Ground state of 30 particles with the logarithmic repulsion −ln r in a 2D harmonic trap

30 identical classical particles move in 2 dimensions, each with the energy U = ρ²/2 at distance ρ from the centre. Each of the 435 pairs adds v = −ln r, with r the straight-line distance. Enclose the lowest energy E₀ over all configurations.

Bounds are rounded outwards (lower ones down, upper ones up). Gaps come from the printed bounds.

The tangent in r² at r = 5.48 gives v ≥ −1.2012 − 0.01665r² (rounded outwards). As Σ_pairs r² ≤ 30 Σρ², each particle is left with U − 0.4995ρ² ≥ 0, and E₀ ≥ −522.6. A regular 30-gon at ρ = 3.81 has the distances 0.797, 1.584, 2.355, 3.099, 3.81, 4.479, 5.099, 5.663, 6.165, 6.599, 6.961, 7.247, 7.453, 7.578, 7.62. Unrounded, they give v = 0.2275, −0.4601, −0.8564, −1.131, −1.338, −1.499, −1.629, −1.734, −1.819, −1.887, −1.940, −1.981, −2.009, −2.025, −2.031, with U = 7.25805, so E₀ ≤ −415.1.

The best of 600 numerical descents (2 mirror lines), with its particles grouped by ρ, and with distances and energies from the unrounded positions:
particles | ρ | azimuths φ (°) | nearest r | ΣU | Σv within
4 | 1.22 to 1.26 | 67 157 247 337 | 1.753 | 3.0742 | −4.0619
10 | 2.8 to 3.03 | 14 49 86 121 157 194 229 266 301 337 | 1.7 to 1.75 | 42.5170 | −59.6860
16 | 4.59 to 4.72 | 0 22 44 67 90 112 135 157 180 202 224 247 270 292 315 337 | 1.7 to 1.85 | 171.9088 | −206.2420
Pairs between rows add −42.8047 (1 with 2), −98.1552 (1 with 3), −245.4126 (2 with 3). The total, verified and rounded up, gives E₀ ≤ −438.862.

Let K(x, x′) = Σ_m K_m(ρ, ρ′) cos m(φ − φ′). If each K_m is a positive semidefinite form in a few functions of ρ, then Σ_ij K, with i = j included, is a sum of squares. Subtracting it and sharing the one-body terms among the pairs gives E₀ ≥ 435 min [v − 2K(x, x′) + W(x) + W(x′)] with W = [U − K(x, x)]/29. With functions adapted to the trial configuration above, a semidefinite program picks K at sampled positions, and the minimum is then bounded rigorously on small cells, and far out by the growth of U. Its dual, the relaxed optimum, is a pair distribution that no configuration need have. The table gives its (uncertified) particle count and mean ρ in zones cut midway between the rows above. Gaps are relative to 30a|v′(a)| = 30.0, with a = 1.75 the median nearest distance.
functions for m = 0, 1, … | relaxed optimum | lower bound | gap | seconds
4 2 2 1 1 1 | 6.74 at 1.64, 8.59 at 3.17, 14.67 at 4.79 | −449.3 | 35% | 4.2
5 3 3 2 2 1 1 1 1 | 3.4 at 1.38, 12.28 at 3.03, 14.32 at 4.62 | −442.35 | 12% | 4.9
7 5 4 4 3 3 3 2 2 1 1 1 1 | 3.37 at 1.23, 10.35 at 2.83, 16.28 at 4.58 | −439.344 | 1.6% | 6.6
9 7 7 6 6 5 5 4 4 3 3 3 2 2 2 1 1 1 | 3.99 at 1.25, 9.99 at 2.91, 16.02 at 4.63 | −438.945 | 0.28% | 16
11 9 9 8 8 8 7 7 6 6 5 5 4 4 4 3 3 3 2 2 2 1 1 1 1 | 4 at 1.24, 10.03 at 2.92, 15.97 at 4.64 | −438.926 | 0.21% | 37

A harmonic costs nothing on a thin ring where its own sum vanishes. On the trial's largest row, the unrounded angles give Σ_ij cos m(φ − φ′) = 0, 0.002, 0, 0.03, 0, 0.0002, 0, 5×10⁻⁵, 0, 0.001, 0, 0.24, 0, 0.07 for m = 1 to 14. Most of the best kernel's gap of 0.064 is lost in passing from sampled positions to whole cells.

The number n of particles with ρ < 3.8125 is 14 in the trial and 14.03 in the best kernel's relaxed optimum. Once n is fixed, pairs with two, one or no particles there can have separate minima. For n = 14 a new kernel gives 91 × (−1.009216) + 224 × (−1.008986) + 120 × (−1.008882) ≥ −438.918. One more kernel is made for n = 0 to 13 together and one for n = 15 to 30 together (111 s in all), and each n takes the best bound from any kernel, the earlier ones included:
n | E, at least
0 to 11 | −438.753
12 | −438.814
13 | −438.875
14 | −438.918
15 | −438.886
16 | −438.838
17 to 30 | −438.789
Bounds above −438.862 rule out all but n = 13 to 15 for a ground state. In all, −438.918 ≤ E₀ ≤ −438.862, a gap of 0.19% against the tangent's 279%.